Anticommuting sets for ten Pauli strings on two qubits

Each site has a spin ½ with Pauli matrices X, Y, Z, and a string is a product of these. Enclose the lowest eigenvalue E₀ of
  (a) H = Z₁ − Y₁ + 2X₂ + 2Z₂ + Y₂ − X₁X₂ + Z₁X₂ − 2X₁Z₂ + Z₁Z₂ + Y₁Z₂
  (b) H = 2Z₁ − Y₁ + 2X₂ − 3Z₂ − 3Y₂ + 3X₁X₂ − 2Z₁X₂ + 2X₁Z₂ + 2Z₁Z₂ + 2Y₁Z₂
  (c) H = −3Z₁ + 2Y₁ − 3X₂ + Z₂ + 3Y₂ + 3X₁X₂ + Z₁X₂ + 3X₁Z₂ − 2Z₁Z₂ + 3Y₁Z₂

Bounds are rounded outwards (lower ones down, upper ones up). Percentages come from the rounded numbers as printed.

(a) Giving each term its own lowest eigenvalue, E₀ ≥ −13. These terms anticommute:
  Z₁ with Y₁, X₁X₂, X₁Z₂, Y₁Z₂
  Y₁ with X₁X₂, Z₁X₂, X₁Z₂, Z₁Z₂
  X₂ with Z₂, Y₂, X₁Z₂, Z₁Z₂, Y₁Z₂
  Z₂ with Y₂, X₁X₂, Z₁X₂
  Y₂ with X₁X₂, Z₁X₂, X₁Z₂, Z₁Z₂, Y₁Z₂
  X₁X₂ with Z₁X₂, X₁Z₂
  Z₁X₂ with Z₁Z₂
  X₁Z₂ with Z₁Z₂, Y₁Z₂
  Z₁Z₂ with Y₁Z₂
A sum Σ aP of mutually anticommuting strings squares to Σ a², so it is at least −√(Σ a²). Splitting the terms into such groups,
  Z₁ − Y₁ ≥ −√(1 + 1) = −√2
  2X₂ − 2X₁Z₂ + Z₁Z₂ + Y₁Z₂ + Y₂ ≥ −√(4 + 4 + 1 + 1 + 1) = −√11
  −X₁X₂ + Z₁X₂ + 2Z₂ ≥ −√(1 + 1 + 4) = −√6
and E₀ ≥ −√2 − √6 − √11 ≥ −7.1804.

Putting a = ⟨P⟩ gives Σ⟨P⟩² ≤ 1 on any such set. These inequalities can be added with weights, even where the sets overlap. The weighted sets
  2 × {Z₁, Y₁, X₁X₂, X₁Z₂}
  1 × {X₂, Z₂, Y₂}
  3 × {X₂, Y₂, X₁Z₂, Z₁Z₂, Y₁Z₂}
  2 × {Z₂, Y₂, X₁X₂, Z₁X₂}
add up to 2⟨Z₁⟩² + 2⟨Y₁⟩² + 4⟨X₂⟩² + 3⟨Z₂⟩² + 6⟨Y₂⟩² + 4⟨X₁X₂⟩² + 2⟨Z₁X₂⟩² + 5⟨X₁Z₂⟩² + 3⟨Z₁Z₂⟩² + 3⟨Y₁Z₂⟩² ≤ 8. By Cauchy–Schwarz, with each squared coupling divided by its coefficient in that sum,
  ⟨H⟩² ≤ 8·(1/2 + 1/2 + 4/4 + 4/3 + 1/6 + 1/4 + 1/2 + 4/5 + 1/3 + 1/3) = 686/15,
so E₀ ≥ −6.7627.

For an upper bound, take the state (unnormalized, with Z = 1 on ↑):
  (2 − i)|↑↑⟩ − 6|↑↓⟩ + i|↓↑⟩ + (4 − 4i)|↓↓⟩ on sites 1 and 2, with ⟨Y₁⟩ = 26/37, ⟨Z₁⟩ = 4/37, ⟨X₂⟩ = −16/37, ⟨Y₂⟩ = −10/37, ⟨Z₂⟩ = −31/37, ⟨X₁X₂⟩ = 12/37, ⟨X₁Z₂⟩ = 23/37, ⟨Y₁Z₂⟩ = −22/37, ⟨Z₁X₂⟩ = −8/37, ⟨Z₁Z₂⟩ = 0
This gives ⟨H⟩ = 4/37 − 26/37 + 2·(−16/37) + 2·(−31/37) − 10/37 − 12/37 − 8/37 − 2·(23/37) − 22/37 = −214/37 ≤ −5.7837.

Hence −6.7627 ≤ E₀ ≤ −5.7837, a gap of 17% of the trial energy's depth below the spectrum's mean (at 0). Numerically (uncertified) E₀ ≈ −5.8136, so the lower bound has 97% of the slack. In the numerical ground state the sets have Σ⟨P⟩² ≈ 1.00, 0.97, 1.00, 0.91. Equality in the bound would need, among other things, ⟨Z₁⟩ ≈ −0.59, ⟨Z₁X₂⟩ ≈ −0.59 and ⟨Z₁Z₂⟩ ≈ −0.39, where that state has 0.15, −0.22 and −0.04.

(b) Term by term, E₀ ≥ −22. Grouping the terms,
  2Z₁ − Y₁ ≥ −√(4 + 1) = −√5
  2X₂ + 2X₁Z₂ + 2Z₁Z₂ + 2Y₁Z₂ ≥ −√(4 + 4 + 4 + 4) = −4
  3X₁X₂ − 2Z₁X₂ − 3Z₂ − 3Y₂ ≥ −√(9 + 4 + 9 + 9) = −√31
and E₀ ≥ −4 − √5 − √31 ≥ −11.8039.

The weighted sets
  2 × {Z₁, Y₁, X₁X₂, X₁Z₂}
  3 × {X₂, Y₂, X₁Z₂, Z₁Z₂, Y₁Z₂}
  3 × {Z₂, Y₂, X₁X₂, Z₁X₂}
add up to 2⟨Z₁⟩² + 2⟨Y₁⟩² + 3⟨X₂⟩² + 3⟨Z₂⟩² + 6⟨Y₂⟩² + 5⟨X₁X₂⟩² + 3⟨Z₁X₂⟩² + 5⟨X₁Z₂⟩² + 3⟨Z₁Z₂⟩² + 3⟨Y₁Z₂⟩² ≤ 8. By Cauchy–Schwarz,
  ⟨H⟩² ≤ 8·(4/2 + 1/2 + 4/3 + 9/3 + 9/6 + 9/5 + 4/3 + 4/5 + 4/3 + 4/3) = 1792/15,
so E₀ ≥ −10.9301.

For an upper bound, take the state:
  i|↑↑⟩ + (−2 + i)|↑↓⟩ + 7|↓↑⟩ + (−3 + i)|↓↓⟩ on sites 1 and 2, with ⟨Y₁⟩ = −12/65, ⟨Z₁⟩ = −53/65, ⟨X₂⟩ = −8/13, ⟨Y₂⟩ = 18/65, ⟨Z₂⟩ = 7/13, ⟨X₁X₂⟩ = −2/5, ⟨X₁Z₂⟩ = −14/65, ⟨Y₁Z₂⟩ = −16/65, ⟨Z₁X₂⟩ = 44/65, ⟨Z₁Z₂⟩ = −43/65
This gives ⟨H⟩ = 2·(−53/65) + 12/65 + 2·(−8/13) − 3·(7/13) − 3·(18/65) + 3·(−2/5) − 2·(44/65) + 2·(−14/65) + 2·(−43/65) + 2·(−16/65) = −129/13 ≤ −9.9230.

Hence −10.9301 ≤ E₀ ≤ −9.9230, a gap of 10% of the trial energy's depth below the spectrum's mean (at 0). Numerically E₀ ≈ −9.9777, so the lower bound has 95% of the slack. In the ground state the sets have Σ⟨P⟩² ≈ 0.96, 1.00, 0.99. Equality in the bound would need, among other things, ⟨Y₁Z₂⟩ ≈ −0.49, ⟨Y₁⟩ ≈ 0.37 and ⟨Z₂⟩ ≈ 0.73, where that state has −0.19, −0.22 and 0.62.

(c) Term by term, E₀ ≥ −24. Grouping the terms,
  −3Z₁ + 2Y₁ + 3X₁X₂ ≥ −√(9 + 4 + 9) = −√22
  −3X₂ + 3X₁Z₂ − 2Z₁Z₂ + 3Y₁Z₂ + 3Y₂ ≥ −√(9 + 9 + 4 + 9 + 9) = −2√10
  Z₁X₂ + Z₂ ≥ −√(1 + 1) = −√2
and E₀ ≥ −√2 − 2√10 − √22 ≥ −12.4292.

The weighted sets
  5 × {Z₁, Y₁, X₁X₂, X₁Z₂}
  6 × {X₂, Y₂, X₁Z₂, Z₁Z₂, Y₁Z₂}
  2 × {Z₂, Y₂, X₁X₂, Z₁X₂}
add up to 5⟨Z₁⟩² + 5⟨Y₁⟩² + 6⟨X₂⟩² + 2⟨Z₂⟩² + 8⟨Y₂⟩² + 7⟨X₁X₂⟩² + 2⟨Z₁X₂⟩² + 11⟨X₁Z₂⟩² + 6⟨Z₁Z₂⟩² + 6⟨Y₁Z₂⟩² ≤ 13. By Cauchy–Schwarz,
  ⟨H⟩² ≤ 13·(9/5 + 4/5 + 9/6 + 1/2 + 9/8 + 9/7 + 1/2 + 9/11 + 4/6 + 9/6) = 1260727/9240,
so E₀ ≥ −11.6809.

For an upper bound, take the state:
  7|↑↑⟩ + (1 − i)|↑↓⟩ + (−2 − 3i)|↓↑⟩ + (−4 − i)|↓↓⟩ on sites 1 and 2, with ⟨Y₁⟩ = −52/81, ⟨Z₁⟩ = 7/27, ⟨X₂⟩ = 4/9, ⟨Y₂⟩ = −34/81, ⟨Z₂⟩ = 43/81, ⟨X₁X₂⟩ = −2/3, ⟨X₁Z₂⟩ = −22/81, ⟨Y₁Z₂⟩ = −32/81, ⟨Z₁X₂⟩ = −8/81, ⟨Z₁Z₂⟩ = 17/27
This gives ⟨H⟩ = −3·(7/27) + 2·(−52/81) − 3·(4/9) + 43/81 + 3·(−34/81) + 3·(−2/3) − 8/81 + 3·(−22/81) − 2·(17/27) + 3·(−32/81) = −256/27 ≤ −9.4814.

Hence −11.6809 ≤ E₀ ≤ −9.4814, a gap of 23% of the trial energy's depth below the spectrum's mean (at 0). Numerically E₀ ≈ −9.5530, so the lower bound has 97% of the slack. In the ground state the sets have Σ⟨P⟩² ≈ 1.00, 1.00, 0.90. Equality in the bound would need, among other things, ⟨Z₂⟩ ≈ −0.56, ⟨Z₁⟩ ≈ 0.67 and ⟨Y₁Z₂⟩ ≈ −0.56, where that state has 0.58, 0.33 and −0.34.